Moment hierarchy for the spin-5/2 Heisenberg model on the face-centred cubic lattice

Spins 5/2 sit on the infinite face-centred cubic lattice. Its 3D cell has one site (A), and A(1,0,0) is A shifted by (1,0,0) cells. Each cell's six bonds are equivalent, with J = 1: A–A(1,0,0), A–A(0,1,0), A–A(0,0,1), A–A(1,−1,0), A–A(1,0,1), A–A(0,1,1).
H = Σ J Sᵢ·Sⱼ counts each bond once, with ħ = 1. Bound the ground-state energy per site, e.

Bounds and proved ranges are rounded outwards (lower ends down, upper ends up), and a tiny safety margin can shift even round values. Gaps and percentages come from the printed numbers.

Let c be the mean of ⟨S·S⟩ over the bonds. Then e = 6c. Adding angular momenta shows 6c ≥ −35/2 on a tetrahedron (A, A(1,0,0), A(0,1,0), A(0,0,−1)). Multiplying by 1 gives e ≥ −17.5000.

Any state bounds e from above. These repeat a unit along the given cell vectors, perhaps with commuting or disjoint gates on top, so that interval arithmetic can evaluate them on the infinite lattice.
optimized unit | repeated by | e ≤
two unentangled spins | (1,0,0) (1,−1,1) (0,1,1) | −12.5 + 10⁻⁶
two spins with 12 commuting gates exp(−iθSᶻSᶻ), one a bond, in local axes | (1,0,0) (1,−1,1) (0,1,1) | −13.3452
two 6-site clusters | (2,0,0) (1,−2,1) (0,2,2) | −12.8871
two 6-site clusters joined by six 2-site gates | (2,0,0) (1,−2,1) (0,2,2) | −13.0310

The matrix ⟨P†Q⟩ over any list of operators is positive semidefinite in every state. A ground state averaged over symmetries keeps its energy, so entries can be equated under translations and 48 point operations, and many vanish or coincide by spin symmetries and time reversal. Optimizing over the remaining entries, or moments, is a semidefinite program, whose dual certificate is verified in interval arithmetic. The list is centred on A, with 1 included, and reach is the sum of an operator's sites' distances from the centre, in bonds. For example, with A, A(1,0,0), A(−1,0,0) as sites 0 to 2, the matrix's real part, summed over components, includes
P \ Q | S₀ | S₁ | S₂ | iS₀×S₁ | iS₀×S₂
S₀ | 35/4 | c | c | −c | −c
S₁ | c | 35/4 | ⟨S₁·S₂⟩ | c | 0
S₂ | c | ⟨S₁·S₂⟩ | 35/4 | 0 | c
iS₀×S₁ | −c | c | 0 | 1225/16 − c − ⟨(S₀·S₁)²⟩ | (35/4)⟨S₁·S₂⟩ − Re⟨(S₀·S₁)(S₀·S₂)⟩
iS₀×S₂ | −c | 0 | c | (35/4)⟨S₁·S₂⟩ − Re⟨(S₀·S₁)(S₀·S₂)⟩ | 1225/16 − c − ⟨(S₀·S₂)²⟩

rung | operators added (how many) | moments | e ≥ | relative gap to −13.3452 | seconds
1 | Sᵢ to reach 1 (13) | 4 | −17.5001 | 31% | <0.1
2 | Sᵢ to reach 2 (55) | 15 | −17.5001 | 31% | <0.1
3 | Sᵢ·Sⱼ on bonds to reach 3 (120) | 77 | −17.5001 | 31% | <0.1
4 | Sᵢ×Sⱼ on bonds to reach 3 (120) | 184 | −14.5683 | 9.2% | 0.4
5 | rank-2 SᵢSⱼ on bonds to reach 3 (120) | 184 | −14.5680 | 9.2% | 0.8
6 | products of spins two steps apart to reach 2 (252) | 534 | −14.2468 | 6.8% | 3
7 | Sᵢ to reach 3 (147); Sᵢ·Sⱼ on bonds to reach 4 (216); Sᵢ×Sⱼ on bonds to reach 4 (216); rank-2 SᵢSⱼ on bonds to reach 4 (216) | 938 | −14.0653 | 5.4% | 11
Rank 2 is the symmetric traceless part of the tensor product, and pairs two steps apart get all three products. Three-spin products live on connected triples, as Sᵢ(Sⱼ·Sₖ) and Sᵢ·(Sⱼ×Sₖ). A * marks a valid bound from a solve that stopped short. Here and below, a list inherits the bound of any list that it contains, where that is higher than its own solve gave.

Starting from rung 6's −14.2468, each group of operators is either dropped or extended by one shell, and the extensions' gains were used to choose rung 7:
operators | e ≥ if dropped | next reach (how many) | moments | e ≥ if extended
Sᵢ | −17.0514* | 3 (147) | 555 | −14.0735
Sᵢ·Sⱼ on bonds | −14.4815 | 4 (216) | 665 | −14.2467
Sᵢ×Sⱼ on bonds | −14.4818 | 4 (216) | 786 | −14.2319
rank-2 SᵢSⱼ on bonds | −14.2471 | 4 (216) | 917 | −14.2468
products of spins two steps apart | −14.5680 | 3 (828) | 1531 | −14.2065
three-spin products | absent | 2 (264) | 661 | −14.2135
Of the extensions that were run, that of Sᵢ gains most, 0.1733 or 19% of that rung's gap. Adding Sᵢ×Sⱼ on bonds gained 2.9318 at first, but only 0.235 of that is lost by dropping them now.

Rung 7 raises the −17.5000 worked out above to −14.0653, with a separate certificate that isn't printed. So −14.0653 ≤ e ≤ −13.3452, which is 0.8452 to 1.5653 below the unentangled state's −12.5. Minimizing and maximizing a mean under rung 6 and e ≤ −13.3452 bounds it too.
symmetry-averaged mean | rung 7, uncertified | proved range
S·S on A–A(1,1,1) (2 steps) | 3.197 | 1.337 to 6.223
S·S on A–A(1,1,0) (2 steps) | 1.009 | −2.113 to 2.305
S·S on A–A(2,1,1) (3 steps) | −2.119 | −2.699 to −1.100
S·S on A–A(1,1,−1) (3 steps) | −2.930 | ≥ −7.525